Free energy of a spin-1 Heisenberg cluster of seven sites

Quantum spins a, b, c, d, e, f, g of size 1 have H = ΣJ S·S′ = 3 (a·b + a·f + d·e + d·g + e·f) + b·c + c·d + c·e + c·f. With ħ and Boltzmann's constant 1, bound F = −T ln Z at T = 5.

Bounds are rounded outwards (lower ones down, upper ones up), and the gaps between them come from the printed numbers.

There are 3⁷ = 2187 states. With X = S(S + 1) = 2, the means mₙ of Hⁿ over them are m₁ = 0, m₂ = ΣJ²XX′/3 = (5×9×2² + 4×2²)/3 = 196/3 and, with two triangles, cde and cef, m₃ = (2/3)ΣΠ(JX) − ΣJ³XX′/6 = (2/3)(2×24) − 556/6 = −182/3. Exact integer traces give the next ones as 33656/3, −284330/9, 25680928/9, −137804170/9.

Adding angular momenta, 3 a·(b + f) ≥ −9, c·(b + d + e + f) ≥ −5, 3 e·(d + f) ≥ −9 and 3 d·g ≥ −6, so H ≥ −29. Parallel spins give the ceiling 19.

Z/2187 is the mean over the spectrum of φ(x) = exp(−(1/5)x), whose derivatives alternate in sign. A Gauss, Radau or Lobatto rule replaces the spectrum by a few weighted nodes with the same first K moments. It fixes none, one or both of those two ends as nodes, and the others are the roots of an orthogonal polynomial. By Hermite's remainder it overestimates Z if it has a node at −29, and otherwise underestimates it.
K = 2: Radau gives (196/2719) φ(−29) + 0.9279 φ(196/87) ≈ 23.81 + 0.59, so F ≥ −54.425.
   Radau gives 0.846755 φ(−196/57) + (196/1279) φ(19) ≈ 1.6843 + 0.0034, so F ≤ −41.068.
K = 3: Lobatto gives 0.031608 φ(−29) + 0.8646 φ(−1.220) + 0.1038 φ(19) ≈ 10.440 + 1.104 + 0.002, so F ≥ −50.684.
   Gauss, from the roots of 42x² + 39x − 2744, gives 0.47133 φ(−8.5605) + 0.5287 φ(7.632) ≈ 2.6114 + 0.1149, so F ≤ −43.466.
K = 4: Radau, from the roots of 31447x² − 99321x − 1764994, gives 0.010505 φ(−29) + 0.5769 φ(−6.077) + 0.4126 φ(9.236) ≈ 3.470 + 1.945 + 0.065, so F ≥ −46.957.
   Radau, from the roots of 13159x² + 96423x − 570178, gives 0.305195 φ(−11.1972) + 0.6466 φ(3.870) + 0.04816 φ(19) ≈ 2.8652 + 0.2982 + 0.0011, so F ≤ −44.211.
K = 5: Lobatto, from the roots of x² + 3.367x − 48.16, gives 0.0050024 φ(−29) + 0.4045 φ(−8.825) + 0.55414 φ(5.458) + 0.036339 φ(19) ≈ 1.652 + 2.363 + 0.186 + 0.001, so F ≥ −45.630.
   Gauss, from the roots of x³ + 2.49661x² − 169.396x − 102.445, gives 0.164898 φ(−14.0412) + 0.6141 φ(−0.6007) + 0.2210 φ(12.15) ≈ 2.7341 + 0.6925 + 0.0195, so F ≤ −44.637.
K = 6: Radau, from the roots of x³ − 2.974x² − 152.1x + 204.6, gives 0.002261 φ(−29) + 0.24819 φ(−11.625) + 0.5857 φ(1.326) + 0.1638 φ(13.27) ≈ 0.747 + 2.538 + 0.449 + 0.012, so F ≥ −45.055.
   Radau, from the roots of x³ + 11.5095x² − 103.354x − 492.973, gives 0.096746 φ(−16.037) + 0.5136 φ(−3.725) + 0.3665 φ(8.253) + 0.02318 φ(19) ≈ 2.391 + 1.082 + 0.070 + 0.001, so F ≤ −44.777.

Twenty traces took 3 s. Gaps are relative to −T ln 2187 − F, which is 6.40 at the last row's midpoint, and K = 11 is skipped.
K | F ≥ | F ≤ | gap
6 | −45.055 | −44.777 | 4.3%
7 | −44.901 | −44.827 | 1.2%
8 | −44.861 | −44.842 | 0.30%
9 | −44.8501 | −44.8463 | 0.059%
10 | −44.84800 | −44.84725 | 0.012%
12 | −44.847476 | −44.847453 | 0.00036%
13 | −44.8474619 | −44.8474587 | 5.0×10⁻⁵%
For the lower bound at K = 6, the bond-by-bond floor −38 gives −45.361, and the floor −23.80 from a certified diagonalization gives −44.945.

The susceptibility has χT = tr M²e^(−H/T)/Z, with M = ΣSᶻ. The same rules bound that trace, on the spectrum weighted by M², and it is divided by the opposite bound on Z. The mean of M² over all states is ΣX/3 = 14/3, that of M²H is (2/9)ΣJXX′ = 152/9, and higher powers of H give 3220/9, 26396/9, 1791460/27, 18915076/27. With K = 12:
T | F ≥ | F ≤ | χT ≥ | χT ≤
20 | −155.456 | −155.455 | 3.889 | 3.890
10 | −80.201 | −80.200 | 3.247 | 3.248
5 | −44.848 | −44.847 | 2.325 | 2.326
5/2 | −30.43 | −30.40 | 1.40 | 1.43
5/4 | −26.70 | −25.67 | 0.35 | 2.85